The transverse-field Ising model on a 7-site fragment of the triangular lattice, at Γ = 1

With Pauli matrices on 7 sites, H = C − Γ Σ Xᵢ and C = Σ J ZᵢZⱼ over 9 bonds:
J = 2 on 1–3, 2–3, 4–7
J = 1 on 3–4
J = −1 on 1–2, 3–5, 4–5, 5–6, 5–7
Bound the lowest energy E₀.

Bounds are rounded outwards (lower ones down, upper ones up), and the values g(b) are rounded down before they are summed. Errors come from the printed bounds.

C is least, −10, in 2 configurations, such as {1,2,4} down, which frustrates 4–5. So −10 − 7×1 = −17 ≤ E₀ ≤ −10. Give each site half of its bonds' energy, of size at most ½Σ|J|. Xᵢ anticommutes with that, so E₀ ≥ −√(1² + 0.5²) − 3×√(1² + 1.5²) − 2×√(1² + 2²) − √(1² + 3²) ≥ −14.161. That ignores frustration. Sharing out only 0.85C, and bounding the rest by C's minimum, E₀ ≥ −0.15×10 − √(1² + 0.425²) − 3×√(1² + 1.275²) − 2×√(1² + 1.7²) − √(1² + 2.55²) ≥ −14.132.

No off-diagonal element is positive, so E₀ ≥ min Hψ/ψ over configurations, for any ψ > 0 (Barta). Take ψ = r^(C/2) with r = 0.71. If flipping site i raises C by 2bᵢ, then Hψ/ψ = Σ g(bᵢ) with g(b) = −b/2 − 0.71ᵇ, which is at least −3.129 at b = 6, −2.255 at 4, −1.858 at 3, −1.505 at 2, −1.21 at 1, −1 at 0, −0.909 at −1, −0.984 at −2, −1.294 at −3, −1.936 at −4, −4.807 at −6. The worst configuration at each value of C:
C | configurations | down spins of the worst | Hψ/ψ
−10 | 2 | {1,2,4} | g(6) + 3g(3) + 2g(2) + g(1) ≥ −12.923
−8 | 6 | {1,2,4,6} | g(6) + 3g(3) + g(2) + g(0) + g(−1) ≥ −12.117
−6 | 10 | {1,2} | 2g(4) + 2g(3) + g(1) + g(−1) + g(−2) ≥ −11.329
−4 | 12 | {3,5,6} | g(6) + 2g(3) + g(1) + g(0) + g(−2) + g(−3) ≥ −11.333
−2 | 16 | {3,5} | g(6) + 2g(3) + g(−1) + 2g(−2) + g(−3) ≥ −11.016
0 | 28 | {1,2,5,6} | 2g(3) + g(2) + g(1) + g(−2) + g(−3) + g(−4) ≥ −10.645
2 | 28 | {1,2,3,4} | g(3) + g(1) + 2g(0) + 2g(−1) + g(−6) ≥ −11.693
4 | 12 | {1,2,3,4,6} | g(3) + g(0) + 3g(−1) + g(−2) + g(−6) ≥ −11.376
6 | 6 | {1,5,6} | 2g(1) + 2g(−2) + 2g(−3) + g(−4) ≥ −8.912
8 | 6 | {5,6} | g(1) + 2g(−1) + g(−2) + g(−3) + g(−4) + g(−6) ≥ −12.049
10 | 2 | {5} | 3g(−1) + g(−3) + 2g(−4) + g(−6) ≥ −12.7
So Barta's bound is E₀ ≥ −12.923.

The eigenvector certifies −11.64821 ≤ E₀ ≤ −11.64820. It has mean X ≈ 0.48, and weight ≈ 0.57 on the 2 minima of C. Optimized Barta and Rayleigh bounds, with sizes counted after symmetry, and errors from that upper end relative to the 1.6482 that it gains below −10:
  log ψ ∝ C (1 parameter): −12.905 (76%) and −11.322 (20%)
  a weight per bond (8 parameters): −12.095 (27%) and −11.472 (11%)
  + ZᵢZⱼ at distance 2 (14 parameters): −11.827 (11%) and −11.607 (2.5%)
  + all ZᵢZⱼ (16 parameters): −11.779 (7.9%) and −11.623 (1.5%)
  + any function of each bᵢ (22 parameters): −11.697 (3.0%) and −11.6420 (0.38%)
Minimizing ⟨H⟩ subject only to ⟨O†O⟩ ≥ 0 needs no enumeration. It gives −11.913 (16%; 54 moments) with O spanned by 1 and single Paulis, −11.913 (16%; 101 moments) with bond ZZ too and −11.663 (0.90%; 435 moments, 0.1 s) with all bond strings.

The two simple lower bounds at other fields, each retuned, with wC shared out among the sites and the rest bounded by C's minimum:
Γ | w | anticommutation ≥ | r | Barta ≥ | E₀ ≤
0.25 | 0.2 | −11.04 | 0.54 | −10.41 | −10.09
3 | 1 | −24.56 | 0.858 | −23.88 | −22.57
10 | 1 | −71.19 | 0.9518 | −70.94 | −70.45